Barta's bound for the XXZ model on an elongated square bipyramid

For 10 spins 1/2, H = Σ (−SᵢˣSⱼˣ − SᵢʸSⱼʸ − 0.5 SᵢᶻSⱼᶻ) over 20 bonds: 1–2, 1–4, 1–5, 1–9, 2–3, 2–6, 2–9, 3–4, 3–7, 3–9, 4–8, 4–9, 5–6, 5–8, 5–10, 6–7, 6–10, 7–8, 7–10, 8–10. Bound the lowest energy E with total Sᶻ = 0, and the step from E to the lowest energy with Sᶻ = 1.

Bounds are rounded outwards (lower ones down, upper ones up) unless marked “about”, and the stars' minima are rounded down. Errors and the step's range come from the printed bounds.

Every exchange element is −1/2, though the graph has odd loops, so E ≥ min Hψ/ψ for any ψ > 0 on the 252 configurations with 5 spins down. If a counts antiparallel bonds, ψ = 1 has Hψ/ψ = −2.5 − 0.25a. As a is at most 16 and averages 20×2×5×5/(10×9) = 100/9, −6.5 ≤ E ≤ −5.277.

Take ψ = tᵃ with t = 1.05. Exchanging an antiparallel bond's spins adds −½t^(the change in a) to the diagonal energy. The worst configuration at each a:
a | configurations | down spins of the worst | Hψ/ψ
16 | 4 | {2,4,5,7,9} | 1.5 − ½(6t⁻² + 8t⁻⁴ + 2t⁻⁶) ≥ −5.259
14 | 24 | {4,5,6,7,9} | 1 − ½(t² + 2 + 11t⁻²) ≥ −5.540
12 | 118 | {1,3,4,5,6} | 0.5 − ½(3t² + 6 + 3t⁻²) ≥ −5.515
10 | 72 | {1,2,3,5,6} | −½(t⁴ + 5t² + 3 + t⁻²) ≥ −5.318
8 | 32 | {1,2,5,6,9} | −0.5 − ½(4t⁴ + 4t²) ≥ −5.137
4 | 2 | {1,2,3,4,9} | −1.5 − ½(4t⁶) ≥ −4.181
So E ≥ −5.540. Raising t worsens the row a = 12, and lowering it a = 14. Numerically, those values of a hold 55% and 14% of the true state's weight.

For comparison, a star of d bonds with Sᶻ = m has its lowest level at −Δ/4 − ½√((d+1)²/4 + (Δ² − 1)m²) if |m| ≤ (d − 1)/2, where Δ = −0.5 is the zz coupling. Its polarized states, at Δd/4, lie higher. H is half the sum of the stars of 4 bonds around every site, with the minima 0.125 − ½√(2.5² − 0.75×0.5²), so E ≥ ½(−10×1.107) = −5.535.

The eigenvector certifies −5.35107 ≤ E ≤ −5.35106. Barta's and Rayleigh's bounds, each optimized, with parameters counted after symmetry and errors relative to that upper end:
  tᵃ (1 parameter): −5.516 (3.1%) and −5.338 (0.24%)
  a factor per bond (3 parameters): −5.513 (3.0%) and −5.3436 (0.14%)
  + pairs at distance 2 (6 parameters): −5.368 (0.32%) and −5.35096 (0.0019%)
  + all pairs (6 parameters): −5.368 (0.32%) and −5.35096 (0.0019%)
Rayleigh's best t is about 1.070, and at its unrounded value Barta's bound is about −5.53.

With 4 spins down, such functions give [−5.26, −5.23393]. So by them alone the step lies between −5.26 + 5.35096 = 0.09096 and −5.23393 + 5.368 = 0.13407. That sector's eigenvector certifies [−5.23413, −5.23412], and the two eigenvectors narrow the difference to [0.11693, 0.11695].